Quantum Max Cut on a graph with 9 vertices and 18 edges

On 9 qubits, hᵢⱼ = (1 − SWAPᵢⱼ)/2 projects on a singlet. Bound the top eigenvalue λ of Σ hᵢⱼ over the 18 edges 1–2, 1–4, 1–8, 2–3, 2–4, 2–5, 3–4, 3–7, 3–9, 4–5, 4–8, 5–6, 5–9, 6–7, 6–9, 7–8, 7–9, 8–9.

Bounds are rounded outwards (lower ones down, upper ones up). Percentages come from the printed bounds, and the share of λ that the matching achieves is rounded down.

Any state's score bounds λ from below. A maximum cut, {1,3,5,6,8} | {2,4,7,9}, misses 1–8, 2–4, 5–6, 7–9, and scores 14/2 as a product state. Singlets on the matching 1–4, 3–9, 5–6, 7–8 leave 1/4 on the other edges, and score 4 + 14/4 = 7.5.

From above, a star of d edges has Σh ≤ (d+1)/2, so the positive parts of 2⟨h⟩ − 1 form a fractional matching. Its dual, yᵢ + yⱼ ≥ 1 with y = 1/2 on every vertex, gives λ ≤ (18 + 4.5)/2 = 11.25.

Squares of Hermitian operators are nonnegative, and expand by h² = h and {hᵢⱼ, hᵢₖ} = (hᵢⱼ + hᵢₖ − hⱼₖ)/2. Images are under (1 6)(2 7)(4 9)(5 8).
  (6 − 4h₁₂ − 2h₁₄ − 3h₁₈)² = 36 − 22h₁₂ − 13h₁₄ − 18h₁₈ − 4h₂₄ − 6h₂₈ − 3h₄₈, weight 2, 2 images
  (5 − 3h₁₂ − 2(h₂₃ + h₂₄ + h₂₅))² = 25 − 12h₁₂ − 9(h₂₃ + h₂₄ + h₂₅) − 3(h₁₃ + h₁₄ + h₁₅) − 2(h₃₄ + h₃₅ + h₄₅), weight 17, 2 images
  (6 − 2(h₂₃ + h₃₇) − 3(h₃₄ + h₃₉))² = 36 − 12(h₂₃ + h₃₇) − 16.5(h₃₄ + h₃₉) − 3(h₂₄ + h₂₉ + h₄₇ + h₇₉) − 2h₂₇ − 4.5h₄₉, weight 8
  (9 − 3(h₁₄ + h₄₈) − 2h₂₄ − 4(h₃₄ + h₄₅))² = 81 − 25.5(h₁₄ + h₄₈) − 18h₂₄ − 32(h₃₄ + h₄₅) − 3(h₁₂ + h₂₈) − 6(h₁₃ + h₁₅ + h₃₈ + h₅₈) − 4.5h₁₈ − 4(h₂₃ + h₂₅) − 8h₃₅, weight 3, 2 images
  (6 − 3(h₁₈ + h₈₉) − 2(h₄₈ + h₇₈))² = 36 − 16.5(h₁₈ + h₈₉) − 12(h₄₈ + h₇₈) − 3(h₁₄ + h₁₇ + h₄₉ + h₇₉) − 4.5h₁₉ − 2h₄₇, weight 8, 2 images
  (3 − 2(h₁₄ + h₁₈ + h₄₈))² = 9 − 6(h₁₄ + h₁₈ + h₄₈), weight 14, 2 images
The weighted sum is ≥ 0, with constant 2×2×36 + 2×17×25 + 8×36 + 2×3×81 + 2×8×36 + 2×14×9 = 2596. Dropping non-edges, each coefficient of −h should reach 262:
  1–2, 6–7: 2×22 + 17×12 + 3×3 = 257, short by 5 each
  1–4, 6–9: 2×13 + 17×3 + 3×25.5 + 8×3 + 14×6 = 261.5, short by 0.5 each
  1–8, 5–6: 2×18 + 3×4.5 + 8×16.5 + 14×6 = 265.5
  2–3, 3–7: 17×9 + 8×12 + 3×4 = 261, short by 1 each
  2–4, 7–9: 2×4 + 17×9 + 2×8×3 + 3×18 = 263
  2–5, 7–8: 17×9 + 3×4 + 8×12 = 261, short by 1 each
  3–4, 3–9: 17×2 + 8×16.5 + 3×32 = 262
  4–5, 8–9: 17×2 + 3×32 + 8×16.5 = 262
  4–8, 5–9: 2×3 + 3×25.5 + 8×12 + 14×6 = 262.5
Since h ≤ 1, λ ≤ (2596 + 15)/262 < 9.9657.

Diagonalization certifies 9.04255 ≤ λ ≤ 9.04256. Measured from the lower end, the stars are 24% off and these squares 10%. At level k of a hierarchy, a semidefinite program finds the best sum of squares of degree-k polynomials in Paulis or swaps:
  Pauli level 1 (20 moments): λ ≤ 12.2769, 36% off
  swap level 1 (218 moments): λ ≤ 9.2897, 2.7% off
  Pauli level 2 (218 moments, 0.1 s): λ ≤ 9.1754, 1.5% off
  swap level 1 plus products of two edges (857 moments, 2 s): λ ≤ 9.04256, <0.001% off

Uncertified ⟨h⟩ at swap level 1 (in brackets, the top eigenstate), for one edge of each symmetry class: 0.75 (0.80) on 1–2, 0.43 (0.53) on 1–4, 0.44 (0.17) on 1–8, 0.50 (0.50) on 2–3, 0.12 (0.08) on 2–4, 0.63 (0.61) on 2–5, 0.65 (0.62) on 3–4, 0.59 (0.62) on 4–5, 0.54 (0.61) on 4–8. The relaxation puts 12.287 on the 36 pairs within {1…9}, where a total spin ≥ 1/2 allows (9 − 1)(9 + 3)/8 = 12. That constraint alone gives 9.1721, closing 48% of the gap.

Total spin 9/2 scores 0. For each lower total spin S, the top eigenvalue, and its bound from swap level 1 with ⟨hS²⟩ = S(S+1)⟨h⟩ imposed:
  S = 7/2, irrep [8,1], dimension 9 − 1 = 8: x/2 ≈ 3.531, where x⁴ − 20x³ + 146x² − 461x + 531 = 0; bound 3.531
  S = 5/2, irrep [7,2], dimension 36 − 9 = 27: 6.176; bound 6.280
  S = 3/2, irrep [6,3], dimension 84 − 36 = 48: 7.908; bound 8.120
  S = 1/2, irrep [5,4], dimension 126 − 84 = 42: 9.043; bound 9.164
Only S = 1/2 has a bound reaching λ.

By the printed squares alone, the matching achieves 7.5/9.9657 ≥ 75.2% of λ.